A strict-correlation bound on the ground state of three electrons hopping on 9 sites of a honeycomb lattice

A finite lattice model has three spin-polarized electrons, at most one per site. Along two unit vectors at 60°, the sites are A (0,0), B (2,0), C (3,0), D (0,1), E (1,1), F (1,2), G (2,2), H (0,3), J (2,3):

  A   B C
   D E
      F G
     H   J

The Coulomb pair energy 120/r is rounded to w = 120, 69, 60, 45, 40, 35, 28 at squared distances r² = 1, 3, 4, 7, 9, 12, 19. An attraction −w to G (−170 on the site itself) gives the rounded site energies v = A −35, B −60, C −69, D −45, E −69, F −120, G −170, H −69, J −120. With n_i counting the particles on site i, the Hamiltonian is Ĥ = T + Σ v_i n_i + W, where W is the total repulsion and T hops with amplitude −t = −50 along the bonds AD, BC, BE, DE, EF, FG, FH, GJ. E₀ is its lowest eigenvalue.

Bounds are rounded outwards (lower ones down, upper ones up). Gaps come from the printed numbers.

The pair energies are
   B   C   D   E   F   G   H   J
A 60  40 120  69  45  35  40  28
B    120  69 120  69  60  45  40
C         45  69  60  69  40  45
D            120  69  45  60  35
E                120  69  69  45
F                    120 120  69
G                         69 120
H                             60

Upper bounds. Without hopping, the best configuration (list of occupied sites) is AGJ, with repulsion 35 + 28 + 120 = 183 and site energy −325, so E₀ ≤ −142. A trial vector from diagonalizing 84 states gives E₀ ≤ −312.61, with ⟨n⟩ = A 0.07, B 0.37, C 0.33, D 0.16, E 0.25, F 0.48, G 0.49, H 0.30, J 0.56 (rounding makes them total 3.01). Gaps are relative to the 170.61 that hopping gains.

Lower bounds. For any potential u, Ĥ = (T + Σ (v_i + u_i) n_i) + (W − Σ u_i n_i). The first part describes free fermions, and is at least the sum of its lowest filled levels, which are rounded down here. The second is classical, and is at least its minimum over the 84 configurations.
1. Take u = 0. The filled levels sum to −227.74 − 165.54 − 127.51 = −520.79. The classical minimum is 113, at ACJ. So E₀ ≥ −407.79 (gap 56%).
2. Take u = −v, which leaves bare hopping. The filled levels sum to −106.79 − 70.72 − 50.00 = −227.51. The classical minimum is 183 − 325 = −142, at AGJ. So E₀ ≥ −369.51 (gap 33%).
3. Take the mean field of the trial occupations, Σ_{j≠i} w_ij ⟨n_j⟩, rounded and shifted: u = (0, 45, 33, 34, 91, 85, 79, 47, 20). The filled levels sum to −160.31 − 108.09 − 82.60 = −351.00. The classical minimum is 207 − 217 = −10, at EGH. So E₀ ≥ −361.00 (gap 28%).
4. Maximize over u, which is Kohn–Sham theory with the strictly correlated functional, and round: u = (0, 36, 32, 23, 69, 84, 96, 34, 50). The filled levels sum to −146.63 − 110.52 − 80.64 = −337.79. The classical minimum is 173 − 165 = 8, at AEG (tied with AFJ, BFJ, BGH, CDG, CEJ, CFJ and EGH). So E₀ ≥ −329.79 (gap 10%).

Before u is rounded, mixtures of the free ground states and of the classical minima share one density, A 0.08, B 0.41, C 0.36, D 0.19, E 0.27, F 0.44, G 0.51, H 0.24, J 0.49 (uncertified; rounding makes them total 2.99). The determinant of the filled levels is itself a trial state, with energy at most −309.7. The gap of 17.18 has two sources: the trial vector lies 1.78 above step 4's sum of levels and 15.40 above its classical minimum. Eight of the vector's likeliest configurations are
configuration | repulsion W | Σu | W − Σu above its minimum | probability
BFJ | 69 + 40 + 69 = 178 | 170 | 0 | 0.108
CFJ | 60 + 45 + 69 = 174 | 166 | 0 | 0.082
BFG | 69 + 60 + 120 = 249 | 216 | 25 | 0.064
BGH | 60 + 45 + 69 = 174 | 166 | 0 | 0.057
CFG | 60 + 69 + 120 = 249 | 212 | 29 | 0.050
BHJ | 45 + 40 + 60 = 145 | 120 | 17 | 0.048
EFJ | 120 + 45 + 69 = 234 | 203 | 23 | 0.042
DFJ | 69 + 35 + 69 = 173 | 157 | 8 | 0.035

Changing the hopping, with u optimized anew and each gap relative to that hopping's gain:
t | E₀ ≥, with u = 0 | E₀ ≥, best u | E₀ ≤ | gap
2 | −297.2 | −143.178 | −142.964 | 22%
8 | −299.5 | −160.37 | −153.42 | 61%
20 | −311.6 | −206.26 | −192.85 | 26%
50 | −407.8 | −329.79 | −312.61 | 10%
80 | −530.0 | −457.07 | −438.46 | 6.3%
200 | −1047.4 | −988.90 | −971.34 | 2.1%